The best order of 7 unequal ions in a linear harmonic trap

7 classical particles move on the x axis: 2 of kind A (charge q = 1, trap energy 0.5x²), 4 of kind B (charge q = 2, trap energy x²) and 1 of kind C (charge q = 6, trap energy 3x²). A pair at distance r adds qq′/r. Find the order in the ground state, and enclose its energy E₀.

Bounds, including the cost of other orders, are rounded outwards (lower ones down, upper ones up), and the closest rival's energy down and its slack up. Percentages come from the printed bounds.

Clusters first. Write each trap energy as kx²/2. The k total 16, so Lagrange's identity bounds the trap energy below by Σ_pairs kk′r²/32, and each pair can be minimized alone.
pair | number | energy | best r | minimum
AA | 1 | (1/32)r² + 1/r | 2.52 | 0.5953
AB | 8 | (1/16)r² + 2/r | 2.52 | 1.1906
AC | 2 | (3/16)r² + 6/r | 2.52 | 3.5717
BB | 6 | (1/8)r² + 4/r | 2.52 | 2.3811
BC | 4 | (3/8)r² + 12/r | 2.52 | 7.1433
So E₀ ≥ 60.12. The sum of a triple's three such pair energies has the minimum (certified as below) ABA 3.245 (×4), ACA 8.079 (×1), ABB 5.232 (×12), ACB 12.544 (×8), BBB 7.970 (×4), BCB 17.867 (×6). Each pair lies in 5 triples, and dividing the total by 5 gives E₀ ≥ 64.65. The 35 clusters of 4, divided by 10, give 68.94. The 21 clusters of 5, divided by 10, give 72.24.

In a fixed order each pair energy is convex in x′ − x, so it lies above its tangent at trial positions, a constant force qq′/r². The particles then decouple. With G the net force on one from the others, minimizing kx²/2 − Gx gives E ≥ E_trial − Σ (kx − G)²/(2k) for that whole order. Take ABBCBBA at −3.33, −2.35, −1.37, 0, 1.37, 2.35, 3.33. For each later particle, a row gives the distance, the pair energy and the force on that particle.
A₁ | 0.98, 2.041, 2.082 | 1.96, 1.02, 0.521 | 3.33, 1.802, 0.541 | 4.7, 0.426, 0.091 | 5.68, 0.352, 0.062 | 6.66, 0.15, 0.023
B₂ | 0.98, 4.082, 4.165 | 2.35, 5.106, 2.173 | 3.72, 1.075, 0.289 | 4.7, 0.851, 0.181 | 5.68, 0.352, 0.062
B₃ | 1.37, 8.759, 6.394 | 2.74, 1.46, 0.533 | 3.72, 1.075, 0.289 | 4.7, 0.426, 0.091
C₄ | 1.37, 8.759, 6.394 | 2.35, 5.106, 2.173 | 3.33, 1.802, 0.541
B₅ | 0.98, 4.082, 4.165 | 1.96, 1.02, 0.521
B₆ | 0.98, 2.041, 2.082
particle | G | kx | slack
A₁ | −3.32 | −3.33 | 5.00×10⁻⁵
B₂ | −4.788 | −4.7 | 0.00194
B₃ | −2.621 | −2.74 | 0.00354
C₄ | 0 | 0 | 0
B₅ | 2.621 | 2.74 | 0.00354
B₆ | 4.788 | 4.7 | 0.00194
A₇ | 3.32 | 3.33 | 5.00×10⁻⁵
The rows' pair energies sum to 5.791 + 11.466 + 11.72 + 15.667 + 5.102 + 2.041, and the trap adds 25.888. The minimum for ABBCBBA is therefore in [77.663, 77.675].

trial for ABBCBBA | lower | upper | gap/E₀
equal spacing 1.1 from −3.3, matched to the equilibrium | 64 | 80 | 21%
equilibrium rounded to 0.1 | 77.23 | 77.74 | 0.66%
equilibrium rounded to 0.01 | 77.663 | 77.675 | 0.015%
equilibrium rounded to 0.001 | 77.674081 | 77.674137 | 7.2×10⁻⁵%
Measured from the final upper bound, the cluster bounds leave 23%, 17%, 11% and 7.0%.

The closest rival, AABCBBB, taken at −3.37, −2.61, −1.77, −0.36, 0.97, 1.91, 2.97, has the unbalanced forces −0.032, 0.003, 0.114, −0.151, 0.112, −0.059, −0.006, so it can't go below its energy less its slack, 77.980 − 0.010 = 77.97. Certifying all 54 orders (up to reflection) at their equilibria, in interval arithmetic, took 0.2 s. The table has the lowest 14 and the highest two.
rank | order | spacings | E, at least
1 | ABBCBBA | 0.98, 0.99, 1.37, 1.37, 0.99, 0.98 | 77.674131
2 | AABCBBB | 0.76, 0.84, 1.40, 1.34, 0.93, 1.06 | 77.979
3 | ABBCBAB | 0.98, 0.99, 1.36, 1.36, 0.78, 0.85 | 77.995
4 | AABBCBB | 0.75, 0.82, 0.92, 1.33, 1.42, 1.09 | 78.015
5 | ABBBCBA | 0.96, 0.96, 0.89, 1.32, 1.49, 1.01 | 78.034
6 | ABBCABB | 0.98, 0.99, 1.36, 1.14, 0.77, 1.06 | 78.046
7 | ABACBBB | 0.98, 0.81, 1.18, 1.33, 0.93, 1.06 | 78.076
8 | ABBACBB | 0.97, 0.96, 0.73, 1.12, 1.42, 1.09 | 78.187
9 | ABABCBB | 0.96, 0.77, 0.73, 1.32, 1.42, 1.09 | 78.191
10 | ABBBCAB | 0.96, 0.96, 0.89, 1.32, 1.25, 0.90 | 78.280
11 | BABCBAB | 0.85, 0.78, 1.35, 1.35, 0.78, 0.85 | 78.316
12 | BABCABB | 0.85, 0.78, 1.35, 1.14, 0.77, 1.06 | 78.368
13 | ABCBBAB | 1.01, 1.49, 1.32, 0.89, 0.76, 0.84 | 78.374
14 | BAACBBB | 0.85, 0.62, 1.16, 1.33, 0.93, 1.06 | 78.414
53 | BBAABBC | 1.02, 0.69, 0.52, 0.65, 0.84, 1.34 | 81.39
54 | BBBAABC | 1.03, 0.88, 0.65, 0.50, 0.66, 1.32 | 81.46
The first equilibrium's energy is at most 77.674132. So 77.674131 ≤ E₀ ≤ 77.674132, and the ground state is ABBCBBA. Any inequivalent order costs at least 0.30 more, about 0.39% of E₀.